Random springs in a harmonic four-dimensional hypercubic lattice: the zero-point energy

Atoms of mass 1 on the infinite four-dimensional hypercubic lattice have one displacement x each. A site has 8 neighbours. A bond costs ½K(x_i − x_j)², with K = 1. Independently, with probability 1/4, each bond has its stiffness multiplied by 1/4.
Bound the quantum ground-state energy per atom, e, with ħ = 1.

Bounds and ranges, including those in percent, are rounded outwards (lower ends down, upper ends up). Gaps and other percentages come from the printed bounds.

Let ξ = 1 or 1/4 be the factor on a bond's stiffness, so that ξ_k = ⟨ξᵏ⟩ = 13/16, 49/64, 193/256, 769/1024, 3073/4096. With D the force-constant matrix in mass-weighted coordinates, e = ½ tr √D per atom. This is 1.38865 to 1.38886 if every ξ = 1, and 0.69432 to 0.69443 if every ξ = 1/4. It is jointly concave in the ξ's and, as a trace norm, jointly convex in their square roots. By Jensen's inequality, the uniform crystal with ξ = 13/16 gives e ≤ 1.2519, and that with ξ = 49/64 = ⟨√ξ⟩² gives e ≥ 1.2150. The latter is also the energy of two pure domains, up to rounding.

At most μ₀ = 1 mode per atom can have ω > 0. The moments μ_k = tr Dᵏ per atom are sums over closed walks on the springs. Staying on one has the weight K(1/m_i + 1/m_j), and stepping to another at the same atom ±K/m. Using one bond j times brings a factor ξ_j:
μ₁ = 8ξ₁ = 13/2
μ₂ = 16ξ₂ + 56ξ₁² = 1575/32
μ₃ = 32ξ₃ + 336ξ₁ξ₂ + 336ξ₁³ = 105821/256
μ₄ = 64ξ₄ + 896ξ₁ξ₃ + 504ξ₂² + 4144ξ₁²ξ₂ + 1728ξ₁⁴ = 957421/256
μ₅ = 128ξ₅ + 2240ξ₁ξ₄ + 2800ξ₂ξ₃ + 14000ξ₁²ξ₃ + 15680ξ₁ξ₂² + 37440ξ₁³ξ₂ + 8160ξ₁⁵ ≈ 35779.33

Now 2e sums ω over the modes, and μ_k sums ω²ᵏ. By Hölder's inequality, e ≤ ½√(μ₀μ₁) ≤ 1.2748 and e ≥ ½√(μ₁³/μ₂) ≥ 1.1810. Polynomials that are nonnegative for ω ≥ 0 and have no odd power beyond ω, summed over the modes, do better:
(ω − 2)²(ω − 3)²(ω² + 10ω + 31) = ω⁶ − 32ω⁴ + 583ω² − 1500ω + 1116 ≥ 0, so 3000e ≤ 1116μ₀ + 583μ₁ − 32μ₂ + μ₃, or e ≤ 1.2480.
ω(ω − 2)²(ω − 3)²(31ω³ + 310ω² + 1111ω + 1500) = 31ω⁸ − 842ω⁶ + 8623ω⁴ − 50004ω² + 54000ω ≥ 0, so 108000e ≥ 50004μ₁ − 8623μ₂ + 842μ₃ − 31μ₄, or e ≥ 1.2289.

Such polynomials with n double roots need the moments up to μ_2n, and the best roots are Gauss nodes. The moments are exact, from an expansion in the fluctuations of ξ with the listed number of terms.
n | μ_2n/μ_(2n−1) | terms | e ≥ | e ≤ | gap/upper bound | seconds from n − 1 to n
2 | 9.05 | 477 | 1.2346 | 1.2480 | 1.1% | 0.004
3 | 9.99 | 8501 | 1.2424 | 1.2458 | 0.27% | 0.03
4 | 10.6 | 148091 | 1.24422 | 1.24538 | 0.093% | 0.6
5 | 11.1 | 2553555 | 1.24477 | 1.24526 | 0.039% | 18
In all, 1.24477 ≤ e ≤ 1.24526.

The random mixture lies 2.42% to 2.49% above two pure domains. At other probabilities, with n = 4:
probability | μ₁ | μ₂ | e ≥ | e ≤ | excess over domains
0.1 | 7.4 | 62.415 | 1.33219 | 1.33325 | 0.96% to 1.07%
0.5 | 5 | 30.375 | 1.08399 | 1.08537 | 4.0% to 4.3%
0.75 | 3.5 | 15.46875 | 0.90227 | 0.90382 | 3.9% to 4.2%
0.9 | 2.6 | 8.415 | 0.78062 | 0.78198 | 2.1% to 2.4%